22 free fermions in a polyomino of 15 squares

· A · · · ·
· B C D E ·
F G H I J K
L M · · N ·
· O · · · ·

A to O are unit squares. Spinless fermions fill the lowest 22 levels λₙ of the continuum −∇² in their union, which has hard walls. Bound each level and the total energy. Which level is sin πx sin πy?

Bounds are rounded outwards (lower ones down, upper ones up). Gaps and percentages come from the printed bounds.

With area 15, the Li–Yau bound on the sum is 2π×22²/15 ≥ 202.7. Cutting the region into rectangles, and freeing each side that isn't entirely wall, lowers every level. A rectangle's levels are π² times the sum of (half-waves/length)² along x and y:

piece | size | hard on | levels/π²
A | 1×1 | left, right, top | 1 + (1/2)² = 5/4; too high: 1 + (3/2)² = 13/4
B | 1×1 | left | (1/2)² + 0 = 1/4; (1/2)² + 1 = 5/4; too high: (3/2)² + 0 = 9/4
CDHI | 2×2 | bottom, top | 0 + (1/2)² = 1/4; (1/2)² + (1/2)² = 1/2; 0 + 1 = 1; (1/2)² + 1 = 5/4; 1 + (1/2)² = 5/4; too high: 1 + 1 = 2
EJ | 1×2 | top | 0 + (1/4)² = 1/16; 0 + (3/4)² = 9/16; 1 + (1/4)² = 17/16; 0 + (5/4)² = 25/16; 1 + (3/4)² = 25/16; too high: 1 + (5/4)² = 41/16
FGLM | 2×2 | left | (1/4)² + 0 = 1/16; (1/4)² + (1/2)² = 5/16; (3/4)² + 0 = 9/16; (3/4)² + (1/2)² = 13/16; (1/4)² + 1 = 17/16; (3/4)² + 1 = 25/16; (5/4)² + 0 = 25/16; too high: (5/4)² + (1/2)² = 29/16
K | 1×1 | right, bottom, top | (1/2)² + 1 = 5/4; too high: (3/2)² + 1 = 13/4
N, O | 1×1 | left, right, bottom | 1 + (1/2)² = 5/4; too high: 1 + (3/2)² = 13/4

Hard partitions raise every level:

piece | size | levels/π²
A, K, N | 1×1 | 1 + 1 = 2; too high: 1 + 2² = 5
BCDEGHIJ | 4×2 | (1/4)² + (1/2)² = 5/16; (1/2)² + (1/2)² = 1/2; (3/4)² + (1/2)² = 13/16; (1/4)² + 1 = 17/16; (1/2)² + 1 = 5/4; 1 + (1/2)² = 5/4; (3/4)² + 1 = 25/16; (5/4)² + (1/2)² = 29/16; 1 + 1 = 2; (1/4)² + (3/2)² = 37/16; (1/2)² + (3/2)² = 5/2; (3/2)² + (1/2)² = 5/2; (5/4)² + 1 = 41/16; (3/4)² + (3/2)² = 45/16; 1 + (3/2)² = 13/4; (3/2)² + 1 = 13/4; too high: (7/4)² + (1/2)² = 53/16
FL, MO | 1×2 | 1 + (1/2)² = 5/4; 1 + 1 = 2; 1 + (3/2)² = 13/4; too high: 2² + (1/2)² = 17/4

Crouzeix–Raviart levels μₙ on triangles of diameter at most h give 1/λₙ ≤ 1/μₙ + (0.1893h)² (Liu). This proves λ₂₄ ≥ 27.6, which lets the Lehmann–Goerisch method turn 23 piecewise polynomial Ritz functions into lower bounds. Level by level, there are four lower bounds and two upper ones:

n | ≥ cut | ≥ enclosing 6×5 box | ≥ Liu | ≥ Lehmann | ≤ Ritz | ≤ partitioned
1 | 0.61 | 0.66 | 2.79 | 2.8162 | 2.8163 | 3.09
2 | 0.61 | 1.49 | 3.79 | 3.8447 | 3.8448 | 4.94
3 | 2.46 | 1.85 | 4.98 | 5.0372 | 5.0373 | 8.02
4 | 2.46 | 2.67 | 6.92 | 7.0159 | 7.0161 | 10.49
5 | 3.08 | 2.86 | 9.11 | 9.2437 | 9.2439 | 12.34
6 | 4.93 | 3.82 | 9.50 | 9.6569 | 9.6571 | 12.34
7 | 5.55 | 4.04 | 10.30 | 10.4452 | 10.4454 | 12.34
8 | 5.55 | 4.64 | 11.06 | 11.2058 | 11.2060 | 12.34
9 | 8.01 | 4.78 | 12.18 | 12.3366 | 12.3367 | 15.43
10 | 9.86 | 5.96 | 13.68 | 13.9117 | 13.9119 | 17.89
11 | 10.48 | 6.02 | 14.38 | 14.6361 | 14.6362 | 19.74
12 | 10.48 | 6.59 | 14.82 | 15.0446 | 15.0448 | 19.74
13 | 12.33 | 7.24 | 14.94 | 15.1604 | 15.1606 | 19.74
14 | 12.33 | 7.41 | 16.70 | 16.9787 | 16.9789 | 19.74
15 | 12.33 | 7.93 | 17.86 | 18.1886 | 18.1888 | 19.74
16 | 12.33 | 8.43 | 19.35 | 19.7391 | 19.7393 | 19.74
17 | 12.33 | 8.78 | 20.44 | 20.9141 | 20.9147 | 22.83
18 | 12.33 | 10.14 | 21.62 | 22.0919 | 22.0935 | 24.68
19 | 12.33 | 10.26 | 22.15 | 22.5950 | 22.5981 | 24.68
20 | 15.42 | 10.40 | 22.48 | 22.9835 | 22.9851 | 25.30
21 | 15.42 | 10.70 | 23.81 | 24.3908 | 24.3940 | 27.76
22 | 15.42 | 10.96 | 24.61 | 25.1795 | 25.1873 | 32.08

Below, bracketing sums the cut and partitioned columns, and the finer Liu row and the last row sum theirs. The other rows are separate runs. Rows with a polynomial degree use Lehmann–Goerisch and Ritz, on meshes that are plain or graded towards the re-entrant corners. Liu's totals are compared with the last upper bound.

method | size | total ≥ | total ≤ | gap/upper | time
bracketing | 8 and 6 pieces | 196 | 385 | 49% | –
Liu, h = 0.50 | 336 edges | 253.8 | – | 22% | 50 ms
Liu, h = 0.13 | 5664 edges | 317.4 | – | 1.9% | 0.7 s
degree 2 | 97 functions | no bound, as Ritz value 23 is 31.03 | 362.4 | – | 10 ms
degree 3 | 235 functions | 306 | 327 | 6.4% | 40 ms
degree 3, graded | 949 functions | 317.3 | 324.5 | 2.2% | 0.1 s
degree 5, graded | 4751 functions | 323.416 | 323.437 | 0.0065% | 0.6 s

The function sin πx sin πy vanishes on every grid line, so 2π² = 19.739… is an exact level. Only the enclosure of λ₁₆ contains it, so it is that level, and simple. It has 15 nodal domains, where Courant's theorem allows 16.